The Neumann gap of a polyomino of 13 squares

A · B C D · ·
E · F G H I J
K L M · · · ·

With ∂ψ/∂n = 0 on the boundary of these 13 unit squares, the continuum −∇² has λ₁ = 0. Bound λ₂. Where is its eigenfunction steepest?

Bounds are rounded outwards (lower ones down, upper ones up). Widths come from the printed bounds.

Let m be the mean of ψ on a square. Over adjacent pairs, Σ(m − m′)² ≤ ∫|∇ψ|², and the variance within the squares is at most ∫|∇ψ|²/π². Adding the variances between and within them gives 1/λ₂ ≤ 1/a + 1/π², where a is the gap of the squares' graph Laplacian.

Dropping CG and DH leaves a tree. Join every pair of squares by its path. By Cauchy–Schwarz, 13/a is at most the largest total length of the paths through one link.

link | smaller side | sizes | each side's summed distances to it | total length
FM | AEKLM | 5, 8 | 10, 16 | 5×8 + 8×10 + 5×16 = 200
LM | AEKL | 4, 9 | 6, 24 | 4×9 + 9×6 + 4×24 = 186
FG | GHIJ | 4, 9 | 6, 21 | 4×9 + 9×6 + 4×21 = 174
KL | AEK | 3, 10 | 3, 33 | 3×10 + 10×3 + 3×33 = 159
GH | HIJ | 3, 10 | 3, 30 | 3×10 + 10×3 + 3×30 = 150
BF | BCD | 3, 10 | 3, 25 | 3×10 + 10×3 + 3×25 = 135
EK | AE | 2, 11 | 1, 43 | 2×11 + 11×1 + 2×43 = 119
HI | IJ | 2, 11 | 1, 40 | 2×11 + 11×1 + 2×40 = 113
BC | CD | 2, 11 | 1, 35 | 2×11 + 11×1 + 2×35 = 103
AE | A | 1, 12 | 0, 54 | 12 + 54 = 66
IJ | J | 1, 12 | 0, 51 | 12 + 51 = 63
CD | D | 1, 12 | 0, 46 | 12 + 46 = 58

So a ≥ 13/200 and λ₂ ≥ 0.0645. The full Laplacian has the diagonal (1, 2, 3, 2, 2, 3, 3, 3, 2, 1, 2, 2, 2). With 0.097 taken off it, the pivots are 0.903, 1.90, 2.38, 1.48, 0.796, 2.23, 1.62, 1.06, 0.962, −0.136, 0.646, 0.355, 0.010. Only J's is negative, so a > 0.097 and λ₂ ≥ 0.0960. From above, try a bilinear ψ with these corner values:

 24  24  −6  −7  −9 −10   ·   ·
 22  22  −4  −5  −9 −12 −16 −17
 19  16   4  −2  −9 −13 −16 −17
 17  14   7   4   ·   ·   ·   ·

Summed from A to M, ∫|∇ψ|² = (24 + 30 + 64 + 34 + 144 + 280 + 204 + 76 + 76 + 6 + 78 + 568 + 252)/6 = 306, ∫ψ² = (19056 + 1104 + 2056 + 3616 + 14112 + 244 + 1506 + 4198 + 7348 + 9804 + 9840 + 4060 + 504)/36 = 6454/3 and ∫ψ = 1/4. Without its mean, ψ gives λ₂ ≤ 0.143. On triangles of diameter h, Crouzeix–Raviart elements with Liu's correction, and conforming linear ones, give these lower and upper bounds:

h | edges | lower | upper | width/upper | time
1 | 90 | 0.111 | 0.144 | 23% | 8 ms
1/2 | 336 | 0.119 | 0.132 | 9.8% | 10 ms
1/4 | 1296 | 0.1225 | 0.1276 | 4.0% | 30 ms
1/8 | 5088 | 0.1239 | 0.1260 | 1.7% | 0.2 s (also bounding λ₃ to λ₆)

As the last mesh also gives λ₃ ≥ 0.410, the level is simple. An accurate trial state spends these percentages of its kinetic energy in each square, uncertified:

 1  ·  2  3  1  ·  ·
 7  · 17 10  5  3  1
 8 26 16  ·  ·  ·  ·

F, L and M take 59% of it, on 23% of the area.